Freezing one spin at a time: a lower bound for a C₁₃H₁₁ anion with two hexagons in the Hubbard model

The neutral parent is C₁₃H₁₁, with the SMILES [CH2]C1=C2C(=C)C=CC=C2C=CC1=C. Its 13 carbons, numbered in that order, have one π orbital each, and the 14 bonds are 1–2–3–4–5, 6–7–…–13, 2–12, 3–9 and 4–6. The Hamiltonian is H = −t Σ hᵢⱼ + U Σ nᵢ↑nᵢ↓, where hᵢⱼ = Σσ (c†ᵢσ cⱼσ + h.c.) hops along a bond. Here t = 1 and U = 2, so energies are in units of t.

We bound E₀, the lowest energy of this finite lattice model with 14 π electrons, from below using only 13×13 matrices.

Bounds are rounded outwards (lower ones down, upper ones up), unless marked “about”. Gaps and percentages come from the printed numbers.

The Hückel levels are ±2.423, ±1.844, ±1.512, ±1.143, ±1, ±0.366 and 0, so 14 free electrons close a shell below a gap of 0.366. Minimizing the one-body part and the interaction separately gives about −14.58. From above, the best determinant found, with Sᶻ = 1, gives −9.070 and a matrix-product state of bond dimension 200 gives E₀ ≤ −9.909, a correlation energy of 0.839.

Every multiplet has a state with seven electrons of each spin. Write H = H↑ + H↓, where H↑ has the up spins' one-body terms and half of the interaction. The down electrons don't move in H↑ (a Falicov–Kimball model), so its minimum is found by freezing them on seven atoms, raising those by 1, and filling the lowest seven levels. H↓ has the same minimum. There are 1,716 patterns, and all were bounded in interval arithmetic in 0.1 s. These are the lowest eight and the highest two. A bond is cut if just one of its ends holds a frozen electron.

frozen on | equivalent patterns | bonds cut | moving electrons there | energy ≥
{2, 4, 7, 9, 11, 12, 13} | 1 | 11 | 2.45 | −5.3684
{2, 4, 7, 9, 10, 11, 13} | 1 | 12 | 2.50 | −5.3334
{2, 3, 4, 7, 9, 11, 13} | 1 | 11 | 2.48 | −5.3296
{2, 4, 7, 8, 9, 11, 13} | 1 | 12 | 2.50 | −5.3183
{2, 4, 6, 7, 9, 11, 13} | 1 | 12 | 2.50 | −5.3127
{1, 3, 4, 7, 9, 10, 12} | 1 | 11 | 2.52 | −5.2763
{2, 4, 7, 9, 10, 12, 13} | 1 | 11 | 2.59 | −5.2732
{1, 4, 7, 9, 10, 11, 12} | 1 | 10 | 2.57 | −5.2608
{1, 3, 5, 6, 7, 8, 13} | 1 | 8 | not unique | −4.6436
{1, 2, 4, 5, 8, 12, 13} | 1 | 6 | 3.41 | −4.6231

With {2, 4, 7, 9, 11, 12, 13} frozen, the filled levels are −1.917, −1.217, −1.079, −0.618, −0.537 and 0 (twice), and the next is 1.128. Before rounding, the filled levels add up to the table's first energy, so E₀ ≥ 2×(−5.3684) = −10.7368. That closes 82% of the distance from −14.58 to the upper bound and leaves 99% of the correlation energy.

Nothing yet makes the frozen and the moving electrons share one density, as the two spins do at Sᶻ = 0 in any multiplet. Adding Σ wᵢ(nᵢ↑ − nᵢ↓) to H↑ and subtracting it from H↓ leaves H unchanged, and keeps the halves mirror images. A moving electron now pays wᵢ and a frozen one −wᵢ. The table gives densities per spin and atom for the pattern above, each rounded on its own, and tuned values of w, with w₁ = 0.

atom | frozen | moving | trial state | w
1 | 0 | 0.81 | 0.54 | 0
2 | 1 | 0.35 | 0.52 | −0.12
3 | 0 | 0.71 | 0.56 | −0.09
4 | 1 | 0.34 | 0.54 | −0.13
5 | 0 | 0.84 | 0.64 | 0.04
6 | 0 | 0.74 | 0.55 | −0.07
7 | 1 | 0.31 | 0.53 | −0.11
8 | 0 | 0.73 | 0.56 | −0.06
9 | 1 | 0.34 | 0.52 | −0.13
10 | 0 | 0.72 | 0.50 | −0.11
11 | 1 | 0.31 | 0.51 | −0.09
12 | 1 | 0.52 | 0.51 | −0.11
13 | 1 | 0.28 | 0.52 | −0.02

lowest patterns now | bonds cut | filled levels' sum ≥ | Σw over the pattern | energy ≥
{1, 3, 4, 6, 8, 10, 12} | 12 | −5.7254 | −0.57 | −5.1554
{1, 3, 6, 8, 11, 12, 13} | 10 | −5.5924 | −0.44 | −5.1524
{1, 3, 4, 6, 8, 11, 13} | 10 | −5.6101 | −0.46 | −5.1501
{1, 2, 4, 7, 9, 11, 13} | 13 | −5.7485 | −0.6 | −5.1485
{2, 3, 5, 6, 8, 10, 12} | 12 | −5.6681 | −0.52 | −5.1481
{1, 3, 6, 8, 10, 12, 13} | 12 | −5.6081 | −0.46 | −5.1481

So E₀ ≥ 2×(−5.1554) = −10.3108, and the gap shrinks by 51%, to 48% of the correlation energy. For other U and electron numbers N the same steps give:

U | N | a lowest pattern at w = 0 | bonds cut | E₀ ≥ | with tuned w | E₀ ≤ (determinant)
−4 | 14 | {1, 3, 5, 6, 8, 10, 12} | 14 | −37.061 | −36.791 | −34.439
0.5 | 14 | {2, 4, 7, 9, 11, 12, 13} | 11 | −14.910 | −14.773 | −14.666
4 | 14 | {2, 4, 7, 9, 11, 12, 13} | 11 | −6.428 | −5.840 | −3.280
8 | 14 | {2, 4, 7, 9, 11, 12, 13} | 11 | 0.068 | 0.654 | 3.517
16 | 14 | {2, 4, 7, 9, 11, 12, 13} | 11 | 10.039 | 10.433 | 12.890
2 | 12 | {1, 3, 5, 6, 8, 10} | 11 | −12.737 | −12.311 | −11.070
2 | 16 | {2, 3, 4, 7, 8, 9, 11, 12} | 7 | −7.639 | −6.779 | −5.841